# Selected configuration interaction with a rigorous bound on everything left out: two Si–H σ bonds and one lone pair of the molecule N=CN[SiH3]

The molecule CH₆N₂Si (SMILES N=CN[SiH3], with its heavy atoms numbered from the left). Bond lengths in Å: Si–H8 1.46; Si–H10 1.47. We keep 6 electrons in 5 localized RHF/6-31G orbitals, and freeze the other 34. Filled in the mean field: 1 = σ(Si–H8), 2 = σ(Si–H10), 3 = p(N3). Empty: 4 = σ*(Si–H10), 5 = σ*(Si–H8). The exchange integrals (pq|pq) listed below are rounded up, to keep the repulsion positive.

H = Σ h_pq E_pq + ½ Σ (pq|rs) (E_pq E_rs − δ_qr E_ps), where E_pq = a†_p↑ a_q↑ + a†_p↓ a_q↓. It is defined by these rounded integrals, in millihartree, with h_pq = h_qp and (pq|rs) = (qp|rs) = (rs|pq). Any others are zero.
h11 = −2118, h22 = −2110, h33 = −1904, h44 = −1492, h55 = −1493, h12 = −84, h13 = −5, h14 = −46, h15 = −49, h23 = −40, h24 = −50, h25 = −48, h34 = −3, h35 = −4, h45 = −57
(11|11) = 573, (11|22) = 271, (11|33) = 217, (11|44) = 292, (11|55) = 503, (22|22) = 572, (22|33) = 216, (22|44) = 495, (22|55) = 293, (33|33) = 587, (33|44) = 247, (33|55) = 236, (44|44) = 470, (44|55) = 308, (55|55) = 482
(12|12) = 8, (13|13) = 1, (14|14) = 17, (15|15) = 125, (23|23) = 2, (24|24) = 122, (25|25) = 18, (34|34) = 14, (35|35) = 2, (45|45) = 20
(11|12) = 8, (11|14) = −2, (11|15) = −88, (11|23) = 5, (11|24) = 46, (11|25) = 33, (11|34) = 10, (11|45) = 21, (22|12) = 8, (22|13) = 3, (22|14) = 32, (22|15) = 46, (22|23) = −10, (22|24) = −87, (22|25) = −3, (22|34) = 25, (22|35) = 3, (22|45) = 21, (33|14) = −4, (33|15) = 27, (33|23) = 7, (33|24) = 27, (33|25) = −3, (33|34) = −53, (33|45) = −7, (44|12) = 5, (44|13) = 2, (44|14) = 21, (44|15) = 44, (44|23) = −7, (44|24) = −70, (44|25) = −2, (44|34) = 19, (44|35) = 1, (44|45) = 12, (55|12) = 5, (55|14) = −2, (55|15) = −75, (55|23) = 5, (55|24) = 44, (55|25) = 23, (55|34) = 9, (55|45) = 13
(12|13) = 1, (12|14) = 9, (12|15) = 10, (12|23) = 1, (12|24) = 9, (12|25) = 9, (12|35) = 1, (12|45) = 9, (13|14) = 2, (13|24) = −1, (13|25) = 1, (13|35) = 1, (13|45) = 2, (14|15) = 10, (14|23) = −1, (14|24) = −6, (14|25) = 9, (14|34) = 1, (14|35) = 2, (14|45) = 14, (15|23) = 1, (15|24) = 9, (15|25) = −7, (15|34) = 2, (15|45) = −6, (23|24) = 12, (23|25) = 1, (23|45) = −1, (24|25) = 9, (24|34) = −8, (24|35) = −1, (24|45) = −6, (25|35) = 1, (25|45) = 14, (34|45) = 1, (35|45) = 2

Proved bounds are rounded outwards, and the gaps between them come from the printed numbers. Means, estimates and other approximate numbers below are rounded one at a time, so a list of them can miss its exact total in the last digit, and one that shows as zero may just be small.

Let E be the lowest energy of 6 electrons with total spin 0. Diagonalizing H among a few configurations gives an upper bound, and second-order perturbation theory estimates what the others add. The aim is to turn that estimate into a lower bound, without using any matrix element between two of the others. Write n1 = E_11, T12 = E_12 + E_21 and so on.

## A cheap bound that depends only on the occupations

Let δn = n − (2, 2, 2, 0, 0), and let X_pq be δn_p for p = q and T_pq for p < q. Let W = ½ Σ (pq|rs) X_pq X_rs, summed over p ≤ q and r ≤ s. Then H − W is a one-electron operator, which is h plus the mean field's Hartree potential, less its Hartree energy and the self-interaction ½ Σ (pr|rq) E_pq:
H − W = −8036 − 358 δn1 − 353 δn2 − 167 δn3 + 254.5 δn4 + 247.5 δn5 − 53.5 T12 − 5 T14 − 9.5 T15 − 31.5 T23 − 11 T24 − 6 T25 − 30 T34 + T35 − 9 T45
Completing the square on each T in W leaves a screened repulsion between the δn alone. Rounded, with its diagonal lowered until an exact Cholesky factorization shows that W − W′ is a sum of squares, it is
W′ = 216 δn1² + 208.5 δn2² + 141.5 δn3² + 191.5 δn4² + 194.5 δn5² + 324 δn1 δn2 + 291 δn1 δn3 + 338 δn1 δn4 + 392 δn1 δn5 + 318 δn2 δn3 + 384 δn2 δn4 + 337 δn2 δn5 + 312 δn3 δn4 + 298 δn3 δn5 + 348 δn4 δn5
Squaring a_p ± a_q and its adjoint shows that ±T_pq is at most n_p + n_q, at most 4 − n_p − n_q, and so at most 2. Bound each T in H − W by the first of these if the mean field puts fewer than two electrons in p and q, by the second if it puts more, and otherwise by 2. Then H ≥ M, where
M = −8161 − 304.5 δn1 − 268 δn2 − 135.5 δn3 + 245.5 δn4 + 238.5 δn5 + W′

From here on, write the occupations in a row, and measure energies from that of the mean-field determinant 22200, which is −7738. M is −423 there, so it is a poor bound by itself. But it is positive for most occupations, and only three of the 45 ways to occupy the orbitals with this spin have M ≤ 0:
22200: −423, 22110: −21, 22101: −11

## Completing the square on the coupling

Let P project on some chosen occupations, with all their spin couplings, and Q on the rest. Take an energy L below the M of all the rest, and let D = Q (M − L) Q and C = Q H P. Then
H − L = (D + C)† D⁻¹ (D + C) + Q (H − M) Q + [P (H − L) P − C† D⁻¹ C].
The first two terms are nonnegative, so E ≥ L whenever the small matrix in brackets is. That matrix is second-order perturbation theory, with M in its denominators in place of the true energies. In each round below, the matrix in brackets was checked to be positive in exact arithmetic, and the upper bound, which is the lowest eigenvalue of PHP rounded up, was checked too. We stop if the two bounds differ by less than 1 millihartree plus 12% of the upper bound's size. Start with P as the occupations just listed.

## Round 1

P has three states. The upper bound is 0.0, and the highest L that works is −43.5. The lowest eigenvector x of the matrix in brackets has its main weights of about 1.00 on 22200.
For the main occupations outside P, the table shows the length v of the part of Hx that has them, the mean energy H̄ of that part, and how much it lowers the energy of x in perturbation theory and in the bound. The table has up to ten of them, those for which its last column is largest.

| occupations | v | H̄ | M | v²/(H̄ − L) | v²/(M − L) |
| --- | --- | --- | --- | --- | --- |
| 22020 | 14.3 | 1851 | 423 | 0.1 | 0.4 |
| 21120 | 11.6 | 1214 | 513.5 | 0.1 | 0.2 |
| 20220 | 121.9 | 1300 | 668 | 11.1 | 20.9 |
| 20211 | 12.8 | 1461 | 723 | 0.1 | 0.2 |
| 20202 | 18.0 | 1918 | 854 | 0.2 | 0.4 |
| 11211 | 18.0 | 1166 | 665 | 0.3 | 0.5 |
| 11202 | 9.9 | 1316 | 695 | 0.1 | 0.1 |
| 02220 | 17.0 | 1911 | 955 | 0.1 | 0.3 |
| 02211 | 14.1 | 1458 | 808 | 0.1 | 0.2 |
| 02202 | 125.0 | 1301 | 737 | 11.6 | 20.0 |

Summed over everything outside P, with unrounded values, the energy of x is lowered by about 23.9 in perturbation theory and by 43.5 in the bound.
In the table, the difference is largest for 20220 and 02202, so move those into P.

## Round 2

P has five states. The upper bound is −23.0, and the highest L that works is −27.0. The lowest eigenvector x of the matrix in brackets has its main weights of about 0.98 on 22200.

| occupations | v | H̄ | M | v²/(H̄ − L) | v²/(M − L) |
| --- | --- | --- | --- | --- | --- |
| 22020 | 14.3 | 1851 | 423 | 0.1 | 0.5 |
| 21120 | 15.9 | 1214 | 513.5 | 0.2 | 0.5 |
| 20211 | 16.3 | 1461 | 723 | 0.2 | 0.4 |
| 20202 | 15.2 | 1918 | 854 | 0.1 | 0.3 |
| 11220 | 16.5 | 1312 | 711 | 0.2 | 0.4 |
| 11211 | 19.8 | 1116 | 665 | 0.3 | 0.6 |
| 11202 | 17.9 | 1316 | 695 | 0.2 | 0.4 |
| 02220 | 14.1 | 1911 | 955 | 0.1 | 0.2 |
| 02211 | 17.4 | 1458 | 808 | 0.2 | 0.4 |
| 00222 | 23.7 | 2591 | 1816 | 0.2 | 0.3 |

Summed over everything outside P, with unrounded values, the energy of x is lowered by about 2.0 in perturbation theory and by 3.9 in the bound.
In the table, the difference is largest for 22020, 21120, 20211, 20202, 11220, 11211, 11202, 02220, 02211 and 00222, so move those into P.

## Round 3

P has 16 states. The upper bound is −24.8, and the highest L that works is −25.2. The lowest eigenvector x of the matrix in brackets has its main weights of about 0.98 on 22200.

Summed over everything outside P, with unrounded values, the energy of x is lowered by about 0.1 in perturbation theory and by 0.3 in the bound.
The two bounds are now close, so stop here.

## Result

So −7763.2 ≤ E ≤ −7762.8 is proved for this Hamiltonian. The window is 0.4 millihartree wide, against the 24.8 by which the upper bound lies below the mean-field determinant. Diagonalizing in floating point gives E ≈ −7763.0, which isn't part of the proof.